Five particles of charge −1 and three of charge 1 in a parabolic dot, at coupling 0.19

In the 3D continuum and in oscillator units, H = Σ (pᵢ² + rᵢ²)/2 + 0.19Σ qᵢqⱼ/rᵢⱼ, with each pair counted once, q = −1 for five particles and q = 1 for three, and no exchange symmetry imposed. Bound the lowest energy E.

Final and intermediate bounds are rounded outwards (lower ones down, upper ones up). Gaps come from the printed numbers.

1. Hall and Post's identity. Σ pᵢ² = ((Σ pᵢ)² + Σ (pᵢ − pⱼ)²)/8, and the same holds for positions. A pair has r = rᵢⱼ, −i∇ = (pᵢ − pⱼ)/2 and g = 4qᵢqⱼ times the coupling. H is the centre of mass, at 3/2, plus 1/4 of a sum over pairs of h = −∇² + r²/4 + g/r, with g = 0.76 for ten −− pairs, 0.76 for three ++ pairs and −0.76 for 15 +− pairs. Replacing each h by its lowest level bounds E from below. That is an s level, so only s levels count here. At g = 0 the first two are 3/2 and 7/2. In the first, ⟨1/r⟩ = √(2/π), which is between 0.79788 and 0.79789, ⟨r⟩ is twice that, and 1/r has the variance 1 − 2/π < 0.3634.

2. Shared kinetic energy and Bazley. An attraction can take a share t of the kinetic energy, which makes a hydrogen atom at −g²/(4t) and leaves an oscillator scaled by √(1 − t). By Cauchy–Schwarz, a repulsion lifts the lowest level by at least g/⟨r⟩, up to the next s level (Bazley).
g = 0.76: h ≥ 1.5 + min(0.76/(2·0.79789), 2) ≥ 1.9762
g = −0.76: h ≥ 1.5·√0.6 − 0.76²/(4·0.4) ≥ 0.8008
So E ≥ 3/2 + (13/4)·1.9762 + (15/4)·0.8008 ≥ 10.925.

3. Temple's inequality. In the ground state at g = 0, h has the mean 3/2 + g√(2/π) and the variance g²(1 − 2/π). If the mean is below the second s level, the lowest is at least mean − variance/(second − mean). A repulsion only raises levels, and for an attraction, Weyl's inequality bounds the second s level by the oscillator's second plus the atom's first.
g = 0.76: the second s level is at least 3.5, and the mean is between 2.1063 and 2.1064, so h ≥ 2.1063 − 0.3634·0.76²/(3.5 − 2.1064) ≥ 1.9556, and step 2's value stays.
g = −0.76: the second s level is at least 3.5·√0.73 − 0.76²/(4·0.27) ≥ 2.455, and the mean is between 0.8936 and 0.8937, so h ≥ 0.8936 − 0.3634·0.76²/(2.455 − 0.8937) ≥ 0.7591, and step 2's value stays.
So Temple's inequality gains nothing here.

4. A squeezed Gaussian. Any state's mean energy bounds E from above. Take the ground state without charges, and multiply the variance of each relative (Jacobi) mode by some u, which makes its energy 0.75(u + 1/u). A pair whose variance is multiplied by s has ⟨1/r⟩ = √(2/π)/√s. A like pair has its group's factor. The variance of a +− pair comes from each particle's offset from its group's centre, with the share (n − 1)/(2n) for a group of n, and the rest from the centres' separation. Take u = 1.04 for the four modes within the negative charges, 0.95 for the two modes within the positive charges and 0.8 for the motion of one sign against the other. A +− pair's variance is then multiplied by 0.4·1.04 + (1/3)·0.95 + (4/15)·0.8 = 0.946.
The relative oscillators give 0.75·(4·(1.04 + 1/1.04) + 2·(0.95 + 1/0.95) + 0.8 + 1/0.8) ≤ 10.5461, and the charges 0.19·√(2/π)·(10/√1.04 + 3/√0.95 − 15/√0.946) ≤ −0.3848. So E ≤ 3/2 + 10.5461 − 0.3848 ≤ 11.662.

Result: 10.925 ≤ E ≤ 11.662. The gap is 32.5% of the attraction in the free ground state, 15·0.19·√(2/π) ≈ 2.27. So the charges lower the energy from 12.

Second case. H = Σ (pᵢ² + rᵢ²)/2 + 0.25Σ qᵢqⱼ/rᵢⱼ, with each pair counted once, q = −1 for five particles and q = 1 for three, and no exchange symmetry imposed.

1. Hall and Post's identity. H is the centre of mass, at 3/2, plus 1/4 of a sum over pairs of h = −∇² + r²/4 + g/r, with g = 1 for ten −− pairs, 1 for three ++ pairs and −1 for 15 +− pairs.

2. Shared kinetic energy and Bazley.
g = 1: h ≥ 1.5 + min(1/(2·0.79789), 2) ≥ 2.1266
g = −1: h ≥ 1.5·√0.5 − 1²/(4·0.5) ≥ 0.5606
So E ≥ 3/2 + (13/4)·2.1266 + (15/4)·0.5606 ≥ 10.513.

3. Temple's inequality.
g = 1: the second s level is at least 3.5, and the mean is between 2.2978 and 2.2979, so h ≥ 2.2978 − 0.3634·1²/(3.5 − 2.2979) ≥ 1.9954, and step 2's value stays.
g = −1: the second s level is at least 3.5·√0.66 − 1²/(4·0.34) ≥ 2.108, and the mean is between 0.7021 and 0.7022, so h ≥ 0.7021 − 0.3634·1²/(2.108 − 0.7022) ≥ 0.4435, and step 2's value stays.
So Temple's inequality gains nothing here.

4. A squeezed Gaussian. Take u = 1.05 for the four modes within the negative charges, 0.94 for the two modes within the positive charges and 0.8 for the motion of one sign against the other. A +− pair's variance is then multiplied by 0.4·1.05 + (1/3)·0.94 + (4/15)·0.8 = 71/75.
The relative oscillators give 0.75·(4·(1.05 + 1/1.05) + 2·(0.94 + 1/0.94) + 0.8 + 1/0.8) ≤ 10.5504, and the charges 0.25·√(2/π)·(10/√1.05 + 3/√0.94 − 15/√(71/75)) ≤ −0.5113. So E ≤ 3/2 + 10.5504 − 0.5113 ≤ 11.540.

Result: 10.513 ≤ E ≤ 11.540. The gap is 34.3% of the attraction in the free ground state, 15·0.25·√(2/π) ≈ 2.99. So the charges lower the energy from 12.

Third case. H = Σ (pᵢ² + rᵢ²)/2 + 0.35Σ qᵢqⱼ/rᵢⱼ, with each pair counted once, q = −1 for five particles and q = 1 for three, and no exchange symmetry imposed.

1. Hall and Post's identity. H is the centre of mass, at 3/2, plus 1/4 of a sum over pairs of h = −∇² + r²/4 + g/r, with g = 1.4 for ten −− pairs, 1.4 for three ++ pairs and −1.4 for 15 +− pairs.

2. Shared kinetic energy and Bazley.
g = 1.4: h ≥ 1.5 + min(1.4/(2·0.79789), 2) ≥ 2.3773
g = −1.4: h ≥ 1.5·√0.4 − 1.4²/(4·0.6) ≥ 0.1320
So E ≥ 3/2 + (13/4)·2.3773 + (15/4)·0.1320 ≥ 9.721.

3. Temple's inequality.
g = 1.4: the second s level is at least 3.5, and the mean is between 2.6170 and 2.6171, so h ≥ 2.6170 − 0.3634·1.4²/(3.5 − 2.6171) ≥ 1.8102, and step 2's value stays.
g = −1.4: the second s level is at least 3.5·√0.55 − 1.4²/(4·0.45) ≥ 1.506, and the mean is between 0.3829 and 0.3830, so h ≥ 0.3829 − 0.3634·1.4²/(1.506 − 0.3830) ≥ −0.2514, and step 2's value stays.
So Temple's inequality gains nothing here.

4. A squeezed Gaussian. Take u = 1.06 for the four modes within the negative charges, 0.9 for the two modes within the positive charges and 0.7 for the motion of one sign against the other. A +− pair's variance is then multiplied by 0.4·1.06 + (1/3)·0.9 + (4/15)·0.7 = 683/750.
The relative oscillators give 0.75·(4·(1.06 + 1/1.06) + 2·(0.9 + 1/0.9) + 0.7 + 1/0.7) ≤ 10.6233, and the charges 0.35·√(2/π)·(10/√1.06 + 3/√0.9 − 15/√(683/750)) ≤ −0.7940. So E ≤ 3/2 + 10.6233 − 0.7940 ≤ 11.330.

Result: 9.721 ≤ E ≤ 11.330. The gap is 38.4% of the attraction in the free ground state, 15·0.35·√(2/π) ≈ 4.19. So the charges lower the energy from 12.